Sums of squares for a spin-½ chain with XXZ, YXY and ZX terms

Each site n ∈ ℤ has a spin ½, with Pauli matrices Xₙ, Yₙ, Zₙ, and

H = Σₙ [XₙXₙ₊₁Zₙ₊₂ − YₙXₙ₊₁Yₙ₊₂ − 1.5 ZₙXₙ₊₁].

Bound the ground-state energy per site, e, by writing H as a constant plus squares.

Bounds are rounded outwards (lower ones down, upper ones up). Gaps come from the printed numbers.

Term by term, e ≥ −3.5. Anticommuting terms do better, with a term shared among its translates where that helps: (−0.75Z₁X₂ − Y₂X₃Y₄ − 0.75Z₂X₃)² = 2.125 and ((1/3)X₁X₂Z₃ + (1/3)X₂X₃Z₄ + (1/3)X₃X₄Z₅)² = 1/3, so e ≥ −√2.125 − √(1/3) ≥ −2.036.

A square A†A has a nonnegative mean, and a Pauli string's lies in [−1, 1]. Write ≃ for equality once summed over translates.
A = 12 − 7Z₂X₃ − 8Z₃X₄ + 3Z₁X₃ − 2X₁X₂Z₃ − 7Y₃X₄Y₅ has A†A = 319 − 42Z₁Z₂ − 168Z₂X₃ − 192Z₃X₄ + 72Z₁X₃ − 48X₁X₂Z₃ + 28X₁Y₂Y₃ − 12Y₁X₂Y₃ − 168Y₃X₄Y₅ + 32X₁X₂X₄ ≃ 319 − 360Z₁X₂ − 42Z₁Z₂ + 72Z₁X₃ − 48X₁X₂Z₃ + 28X₁Y₂Y₃ − 180Y₁X₂Y₃ + 32X₁X₂X₄.
B = 4 − 2Z₁X₂ + Z₁Z₂ − 2Z₂X₃ − 2Y₂X₃Y₄ has B†B = 29 − 16Z₁X₂ + 8Z₁Z₂ − 16Z₂X₃ − 4Z₁X₃ − 16Y₂X₃Y₄ ≃ 29 − 32Z₁X₂ + 8Z₁Z₂ − 4Z₁X₃ − 16Y₁X₂Y₃.
C = 10 − 3Z₃X₄ + 3X₁X₂Z₃ − 4Y₁X₂Y₃ + 3X₂X₃Z₄ + 5X₃X₄Z₅ has C†C = 168 − 60Z₃X₄ − 24Z₁X₃ + 60X₁X₂Z₃ − 80Y₁X₂Y₃ + 60X₂X₃Z₄ − 18X₂Y₃Y₄ + 100X₃X₄Z₅ − 18X₁X₂X₄ ≃ 168 − 60Z₁X₂ − 24Z₁X₃ + 220X₁X₂Z₃ − 18X₁Y₂Y₃ − 80Y₁X₂Y₃ − 18X₁X₂X₄.
The summand of H is then ≃ 0.00231 A†A + 0.0113 B†B + 0.00505 C†C − 1.91299 − 0.0038 Z₁X₂ + 0.00662 Z₁Z₂ + 0.00008 Z₁X₃ − 0.00012 X₁X₂Z₃ + 0.02622 X₁Y₂Y₃ + 0.0006 Y₁X₂Y₃ + 0.01698 X₁X₂X₄, so e ≥ −1.96741, after subtracting the sizes of the leftover strings.

Matrix-product states of bond dimension χ give e ≤ −1.472 (χ = 2), −1.627 (χ = 4), −1.648 (χ = 8) and −1.651 (χ = 16 to 32). From its unrounded means, the best has ⟨A†A⟩ = 42, ⟨B†B⟩ = 4.2 and ⟨C†C⟩ = 26.4. With their weights these contribute 0.097 + 0.047 + 0.133 = 0.277 to its excess of about 0.316 over −1.96741, and the leftover strings the rest. The best product state found has −1.116, which puts the correlation energy at about 0.535. Gaps to −1.651 below are fractions of that.

A semidefinite program finds the best squares built from all strings, of limited length, in a window of sites, with leftover terms of H bounded by their size:

most factors | most sites spanned | window | strings | e ≥ | gap | time
1 | 1 | 4 | 13 | −3.5 | 346% | 0.01 s
1 | 1 | 12 | 37 | −3.5 | 346% | 0.02 s
2 | 2 | 4 | 40 | −2.063 | 77% | 0.03 s
2 | 2 | 10 | 112 | −1.993 | 64% | 0.3 s
2 | 3 | 6 | 100 | −1.858 | 39% | 0.2 s
3 | 3 | 4 | 112 | −1.927 | 52% | 0.2 s
3 | 3 | 6 | 208 | −1.769 | 22% | 2 s
2 | 3 | 10 | 184 | −1.834 | 34% | 3 s

So −1.769 ≤ e ≤ −1.651. The lower bound comes from the row (3, 3, 6), by a separate certificate that is not printed. The row (2, 3, 6) falls from −1.858 to −1.881 when the squares may not use Yₙ anywhere, −1.880 without XₙZₙ₊₁, −1.876 without YₙZₙ₊₁, −1.874 without Xₙ, −1.874 without YₙYₙ₊₁, −1.873 without Zₙ, −1.872 without XₙYₙ₊₁ and −1.866 without XₙXₙ₊₁. Other strings, which it uses no more than these, were not tested.

uncertified mean | best row's optimum | trial state
XₙXₙ₊₁Zₙ₊₂ | −0.446 | −0.422
YₙXₙ₊₁Yₙ₊₂ | 0.555 | 0.417
ZₙXₙ₊₁ | 0.511 | 0.542
ZₙZₙ₊₁ | −0.305 | −0.247
ZₙXₙ₊₂ | −0.363 | −0.285
XₙYₙ₊₁Yₙ₊₂ | −0.371 | −0.342
XₙXₙ₊₁Xₙ₊₃ | −0.214 | −0.228